Quantum energy of a crystal with the diatomic honeycomb structure at T = 1/2

An infinite planar crystal has lattice vectors (1, 1) and (−1, 2) along two unit axes at 60°, with A of mass 3 at (0, 0) and B of mass 1 at (1, 0). Each pair along a unit vector n has energy ½κ(n·(u − u′))² in its in-plane displacements, with κ = 3 at distance 1 and κ = 2 at distance √3. With ħ and Boltzmann's constant 1, bound W, the excess of the quantum over the classical mean energy per mode.

Bounds are rounded outwards (lower ones down, upper ones up), and the gaps between them come from the printed numbers.

W is the mean of g = T(y coth y − 1), y = √x, over the eigenvalues x = ω² of D, the matrix of force constants with each row divided by the mass of its site. As a sum of 2Tx/(x + ν²) over Matsubara frequencies ν, g(x) has derivatives of alternating sign. Since (a − b)² ≤ 2a² + 2b² for each spring, x is at most twice the highest ω² of one atom with the rest clamped, so x ≤ 21.

Site A has three springs of 3 to mass 1 and six springs of 2 to mass 3, so its own block of D has eigenvalues 7/2, 7/2 and it adds to tr D² 2×(7/2)² + 3×3 + 6×4/9 = 217/6.
Site B has three springs of 3 to mass 3 and six springs of 2 to mass 1, so its own block of D has eigenvalues 21/2, 21/2 and it adds to tr D² 2×(21/2)² + 3×3 + 6×4 = 507/2.

For k = 0, 1, …, the moments mₖ = ⟨xᵏ⟩ begin 1, 7, 869/12, 31693/36, 1671613/144, 69385669/432, 557345339/243. The means of (21 − x)xᵏ begin 14, 895/12, 11527/18, 990599/144, 17962975/216.

A Gauss, Radau or Lobatto rule replaces the spectrum by a few weighted nodes with the same moments up to order K, fixing none, one or both ends of x's range as nodes. The others are the roots of a polynomial that is orthogonal under the weight which vanishes at those ends. The rule integrates a Hermite interpolant of g, whose remainder has one sign, so rules with a node at 0 give lower bounds and the others upper bounds.
K = 1: Lobatto gives (2/3) g(0) + (1/3) g(21), so W ≥ 0.597.
   Gauss gives g(7), so W ≤ 0.837.
K = 2: Radau gives (281/869) g(0) + (588/869) g(869/84), so W ≥ 0.753.
   Radau gives 0.89328 g(895/168) + (281/2633) g(21) ≈ 0.60485 + 0.19122, so W ≤ 0.797.
K = 3: Lobatto gives 0.2530 g(0) + 0.69974 g(8.5862) + 0.04723 g(21) ≈ 0 + 0.6812 + 0.0846, so W ≥ 0.765.
   Gauss, from the roots of 3372x² − 53776x + 132243, gives 0.59865 g(3.0378) + 0.40135 g(12.910) ≈ 0.2553 + 0.5215, so W ≤ 0.777.
K = 4: Radau, from the roots of x² − 19.0625x + 71.4405, gives 0.14585 g(0) + 0.55660 g(5.1262) + 0.297549 g(13.9363) ≈ 0 + 0.36556 + 0.40726, so W ≥ 0.7728.
   Radau, from the roots of x² − 14.26658x + 30.26144, gives 0.5315 g(2.592) + 0.45212 g(11.674) + 0.016381 g(21) ≈ 0.1977 + 0.5480 + 0.0294, so W ≤ 0.7751.

Gaps are relative to the last row's midpoint, W ≈ 0.774, and K = 9 is skipped.
K | W ≥ | W ≤ | gap/W
5 | 0.77344 | 0.77405 | 0.079%
6 | 0.77383 | 0.77396 | 0.017%
7 | 0.773860 | 0.773892 | 0.0041%
8 | 0.7738788 | 0.7738858 | 0.00090%
10 | 0.77388170 | 0.77388214 | 5.7×10⁻⁵%
These rules and 18 exact moments took 0.1 s. The Wigner–Kirkwood series begins with about 1.166667 − 0.8046296 + 0.9315991 − 1.228405 ≈ 0.06523, with growing terms from the second on. At K = 8, knowing only x ≤ 42 gives W ≤ 0.7738881, and having no ceiling W ≤ 0.7738912, which multiply the gap by 1.3 and 1.8.

The derivatives of √x alternate too, so the K = 10 rules put the zero-point energy per mode at 1.2226 ≤ ⟨ω⟩/2 ≤ 1.2279.